Keeping one direction of a positive remainder for a linear-plus-quadratic potential in four dimensions

(a) A particle in four dimensions has H = −∇² + V with V = 9r² + 2r (ħ²/2m = 1). E₀ is its lowest energy. Compare V with a solvable potential, then improve that bound by the Cauchy–Schwarz inequality.
(b) E₀ is its lowest energy with angular momentum ℓ = 1. The rest is as in (a).
(c) E₀ is its lowest energy with angular momentum ℓ = 2. The rest is as in (a).

Bounds are rounded outwards (lower ones down, upper ones up). Percentages come from the rounded numbers as printed.

(a) The ground state has no node, so work among radial states. Here ∇²ψ = ψ″ + 3ψ′/r, with weight r³.

With the Coulomb potential V₀ = −9/r, H₀ has levels eₙ = −81/(2n + 3)². It has φ = e^(−3r) at energy e₀ = −9 and a gap Δ = 144/25 above it. The remainder P = V − V₀ − 18 is nonnegative,
  r(V − V₀ − 18) = 9r³ + 2r² − 18r + 9 = (r − 2/3)²(9r + 9) + 5(r − 1)² ≥ 0
and dropping it gives E₀ ≥ −9 + 18 = 9.

Keep instead P ≥ |Pφ⟩⟨Pφ|/⟨P⟩ and H₀ ≥ e₀ + Δ(1 − |φ⟩⟨φ|). Their sum exceeds e₀ by at least the lower eigenvalue δ of a 2 × 2 matrix on the span of φ and Pφ, with trace Δ + ⟨P²⟩/⟨P⟩ and determinant Δ⟨P⟩. Averaging over the normalized φ², ⟨rⁿ⁺¹⟩/⟨rⁿ⟩ = (n + 4)/6, so ⟨1/r²⟩ = 6, ⟨1/r⟩ = 2, ⟨r⟩ = 2/3, ⟨r²⟩ = 5/9, ⟨r³⟩ = 5/9 and ⟨r⁴⟩ = 35/54. Then
  ⟨P⟩ = ⟨9r² + 2r − 18 + 9/r⟩ = 5 + 4/3 − 18 + 18 = 19/3
  ⟨P²⟩ = ⟨81r⁴ + 36r³ − 320r² + 90r + 360 − 324/r + 81/r²⟩ = 105/2 + 20 − 1600/9 + 60 + 360 − 648 + 486 = 2749/18
  trace = 144/25 + (2749/18)/(19/3) = 85141/2850 and determinant = 912/25
so E₀ ≥ 9 + δ = 9 + 85141/5700 − √((85141/5700)² − 912/25) > 10.27. From above, φ itself gives E₀ ≤ 9 + 19/3 = 46/3 < 15.34.

The state ψ = e^(−a²r²/2) has ⟨rⁿ⁺²⟩/⟨rⁿ⟩ = (n + 4)/(2a²) and ⟨r⟩ = 3√π/(4a), and kinetic energy 2a². So ⟨H⟩ = 2a² + 18/a² + 3√π/(2a), which has a minimum near a = 1.79, and a = 2 gives E₀ ≤ 8 + 9/2 + 3√π/4 = 25/2 + 3√π/4 < 13.83.

So 10.27 ≤ E₀ ≤ 13.83, a gap of 26% of the zero-point energy. Numerically (uncertified) E₀ ≈ 13.511. On the same scale the lower bounds 9.00 and 10.27 miss it by 33% and 24%, and the upper bounds 15.34 and 13.83 by 14% and 2.4%. The projection recovers 28% of what dropping P lost. Temple's inequality can't use this φ and this gap, because ⟨P⟩ ≥ Δ.

(b) Writing ψ = rYf(r), with Y a spherical harmonic, makes f a radial function in 6 dimensions, with ∇²f = f″ + 5f′/r and weight r⁵.

With the Coulomb potential V₀ = −15/r, H₀ has levels eₙ = −225/(2n + 5)². It has φ = e^(−3r) at energy e₀ = −9 and a gap Δ = 216/49 above it. The remainder P = V − V₀ − 25 is nonnegative,
  r(V − V₀ − 25) = 9r³ + 2r² − 25r + 15 = (r − 1)²(9r + 11) + 9(r − 2/3)² ≥ 0
and dropping it gives E₀ ≥ −9 + 25 = 16.

Averaging over the normalized φ², ⟨rⁿ⁺¹⟩/⟨rⁿ⟩ = (n + 6)/6, so ⟨1/r²⟩ = 9/5, ⟨1/r⟩ = 6/5, ⟨r⟩ = 1, ⟨r²⟩ = 7/6, ⟨r³⟩ = 14/9 and ⟨r⁴⟩ = 7/3. Then
  ⟨P⟩ = ⟨9r² + 2r − 25 + 15/r⟩ = 21/2 + 2 − 25 + 18 = 11/2
  ⟨P²⟩ = ⟨81r⁴ + 36r³ − 446r² + 170r + 685 − 750/r + 225/r²⟩ = 189 + 56 − 1561/3 + 170 + 685 − 900 + 405 = 254/3
  trace = 216/49 + (254/3)/(11/2) = 32020/1617 and determinant = 1188/49
so E₀ ≥ 16 + δ = 16 + 16010/1617 − √((16010/1617)² − 1188/49) > 17.31. From above, φ itself gives E₀ ≤ 16 + 11/2 = 43/2 = 21.5.

The state f = e^(−a²r²/2) has ⟨rⁿ⁺²⟩/⟨rⁿ⟩ = (n + 6)/(2a²) and ⟨r⟩ = 15√π/(16a), and kinetic energy 3a². So ⟨H⟩ = 3a² + 27/a² + 15√π/(8a), which has a minimum near a = 1.78, and a = 5/3 gives E₀ ≤ 25/3 + 243/25 + 9√π/8 = 1354/75 + 9√π/8 < 20.05.

So 17.31 ≤ E₀ ≤ 20.05, a gap of 14% of the height above the bottom of the well. Numerically (uncertified) E₀ ≈ 19.893. On the same scale the lower bounds 16.00 and 17.31 miss it by 20% and 13%, and the upper bounds 21.50 and 20.05 by 8.1% and 0.79%. The projection recovers 34% of what dropping P lost. Temple's inequality can't use this φ and this gap, because ⟨P⟩ ≥ Δ.

(c) Writing ψ = r²Yf(r), with Y a spherical harmonic, makes f a radial function in 8 dimensions, with ∇²f = f″ + 7f′/r and weight r⁷.

With the Coulomb potential V₀ = −21/r, H₀ has levels eₙ = −441/(2n + 7)². It has φ = e^(−3r) at energy e₀ = −9 and a gap Δ = 32/9 above it. The remainder P = V − V₀ − 31 is nonnegative,
  r(V − V₀ − 31) = 9r³ + 2r² − 31r + 21 = (r − 1)²(9r + 20) + 1 ≥ 0
and dropping it gives E₀ ≥ −9 + 31 = 22.

Averaging over the normalized φ², ⟨rⁿ⁺¹⟩/⟨rⁿ⟩ = (n + 8)/6, so ⟨1/r²⟩ = 6/7, ⟨1/r⟩ = 6/7, ⟨r⟩ = 4/3, ⟨r²⟩ = 2, ⟨r³⟩ = 10/3 and ⟨r⁴⟩ = 55/9. Then
  ⟨P⟩ = ⟨9r² + 2r − 31 + 21/r⟩ = 18 + 8/3 − 31 + 18 = 23/3
  ⟨P²⟩ = ⟨81r⁴ + 36r³ − 554r² + 254r + 1045 − 1302/r + 441/r²⟩ = 495 + 120 − 1108 + 1016/3 + 1045 − 1116 + 378 = 458/3
  trace = 32/9 + (458/3)/(23/3) = 4858/207 and determinant = 736/27
so E₀ ≥ 22 + δ = 22 + 2429/207 − √((2429/207)² − 736/27) > 23.2. From above, φ itself gives E₀ ≤ 22 + 23/3 = 89/3 < 29.7.

The state f = e^(−a²r²/2) has ⟨rⁿ⁺²⟩/⟨rⁿ⟩ = (n + 8)/(2a²) and ⟨r⟩ = 35√π/(32a), and kinetic energy 4a². So ⟨H⟩ = 4a² + 36/a² + 35√π/(16a), which has a minimum near a = 1.77, and a = 5/3 gives E₀ ≤ 100/9 + 324/25 + 21√π/16 < 26.4.

So 23.2 ≤ E₀ ≤ 26.4, a gap of 12% of the height above the bottom of the well. Numerically (uncertified) E₀ ≈ 26.21. On the same scale the lower bounds 22.0 and 23.2 miss it by 16% and 11%, and the upper bounds 29.7 and 26.4 by 13% and 0.72%. The projection recovers 29% of what dropping P lost. Temple's inequality can't use this φ and this gap, because ⟨P⟩ ≥ Δ.